The number of promoted electrons in FCP from energy bounds alone

FCP is linear, in the order F–C–P along z. It has F–C = 1.28 Å and C–P = 1.55 Å. Ĥ is the Coulomb Hamiltonian of 10 electrons (20 more are frozen) in 9 orbitals: 2π⁴ 9σ² 3π⁴ of Hartree–Fock (RHF) in cc-pVDZ, and the 4 virtual combinations closest to the STO-3G space. Its rounded integrals define a finite-basis problem, not the continuum one. Energies are in mEh, with totals counted from E(RHF) = −477.965 Eh. The Fock levels are 2π −760 (89% on F), 9σ −521 (84% on P), 3π −382 (53% on P), 4π 198 (49% on C), 10σ 371 (48% on C) and 11σ 802 (50% on C). Percentages are uncertified weights of orbitals on atoms and, below, of vectors in excitations i → a of the RHF determinant (only the largest are listed).

ψ is the lowest of 1386 ¹A₁ states (in C₂v), and A is the number of promoted electrons, the total occupation of the orbitals that RHF leaves empty. Operators are projected on these states. Enclose ⟨A⟩ in ψ from the concavity of the lowest energy of Ĥ + λA, using a sharp floor under the second level and these trial states, found anew at each λ in fixed orbitals: configuration interaction truncated by excitation rank. Bounds are rounded outwards. Widths are taken from the printed bounds; other table entries, intermediate steps and diagnostics use unrounded values.

As exceptions, the worked example's bounds on ⟨A⟩, its δ, each λ* and ratios quoted in the text come from the printed numbers. The Ritz bound U is rounded up, and Temple's L down.

The RHF value is 0. A's spectrum lies between A₋ = 0 and A₊ = 8. With ψ as a trial state, the lowest ¹A₁ level of Ĥ + λA obeys E₀(λ) ≤ E₀(0) + λ⟨A⟩. So ⟨A⟩ is enclosed by a Ritz bound U ≥ E₀(0) and Temple's L = E − σ²/(β − E) ≤ E₀(±λ), where E and σ are a trial state's mean energy and spread. β is the second level (at λ = 0, 96% 3π → 4π) rounded down, and is proved by an untimed Cholesky factorization after lifting the lowest state. λ is in mEh.

CISDT (280 functions) has U = −80.8. At λ = 500, L = −45.23 − 56.417²/(715 + 45.23) ≈ −49.5, so ⟨A⟩ ≥ (−49.5 + 80.8)/500 ≈ 0.06. At λ = −100, L = −96.91 − 112.25²/(92 + 96.91) ≈ −163.7, so ⟨A⟩ ≤ (−80.8 + 163.7)/100 ≈ 0.83.
λ | E | σ | β | L | ⟨A⟩
−500 | −670.1 | 136 | −791 | none | –
−200 | −124.5 | 135 | −22 | −302.5 | ≤ 1.11
−100 | −96.9 | 112 | 92 | −163.7 | ≤ 0.83
−50 | −88.1 | 104 | 146 | −134.0 | ≤ 1.07
−20 | −83.6 | 99.0 | 179 | −121.0 | ≤ 2.01
0 | −80.9 | 96.2 | 200 | −113.9 | –
100 | −69.7 | 84.2 | 305 | −88.7 | ≥ −0.08
200 | −61.3 | 75.0 | 409 | −73.3 | ≥ 0.03
500 | −45.2 | 56.4 | 715 | −49.5 | ≥ 0.06
1000 | −31.6 | 40.0 | 1221 | −32.9 | ≥ 0.04

Summed over excited states, the uncertified curvature −E₀″(0) is χ = 2×0.163²/472 (88% 3π² → 4π²) + 2×0.143²/844 (38% 9σ 3π → 4π 10σ) + 2×0.292²/976 (22% 9σ² → 4π²) + 2×0.140²/1093 (28% 2π 9σ → 4π 10σ) + … ≈ 0.000641. If the uncertainty δ = U − L(0) = 33.1 and χ stayed constant, ±λ would give a width of 2δ/λ + χλ, which is least, 0.41, at λ* = √(66.2/0.000641) ≈ 320. At the two best λ, though, E − L is 4.2 and 67. Of the actual 0.77, rounding aside, about 77% comes from the errors of L, 16% from curvature and the rest from the error of U. Upper bounds E cannot replace L: doing so at λ = ±50 would claim [0.121, 0.144], and miss the true 0.156.

For each trial space, trying round λ in a range set by λ*, the excitation gap and A's spread, and with the width in units of 0.156, the distance from RHF's 0 to the uncertified true 0.156:
trial | dimension | ms each | δ | λ* | best λ tried | lower | upper | width
RHF | 1 | <0.1 | 530 | 1300 | 1000, −100 | A₋ | A₊ | 51
CISD | 68 | 0.3 | 41 | 360 | 500, −100 | 0.05 | 0.98 | 6.0
CISDT | 280 | 2 | 33 | 320 | 500, −100 | 0.06 | 0.83 | 4.9
CISDTQ | 726 | 25 | 1.2 | 61 | ±50 | 0.125 | 0.211 | 0.55
CISDTQ5 | 1128 | 110 | 0.44 | 37 | ±50 | 0.135 | 0.189 | 0.35
CISDTQ56 | 1339 | 180 | 0.0024 | 2.7 | ±2 | 0.1542 | 0.1580 | 0.024

From CISDT to CISDTQ56, δ shrinks 14000-fold and the width 200-fold. Every other configuration has A ≥ 1, so the RHF determinant has a weight of at least 0.8420 in ψ. The largest changes of occupation from RHF are 2π −0.007, 9σ −0.022, 3π −0.127, 4π +0.138 and 10σ +0.013 (uncertified).

Varying C–P, with new orbitals, CISDTQ56 gives:
C–P | RHF value | β − U | δ | λ | lower | upper
1.30 Å | 0 | 382 | 0.00039 | ±2 | 0.0995 | 0.1007
1.55 Å | 0 | 286 | 0.0024 | ±2 | 0.1542 | 0.1580
1.80 Å | 0 | 212 | 0.012 | ±5 | 0.225 | 0.237

So ⟨A⟩ rises at each step from 1.30 Å to 1.80 Å.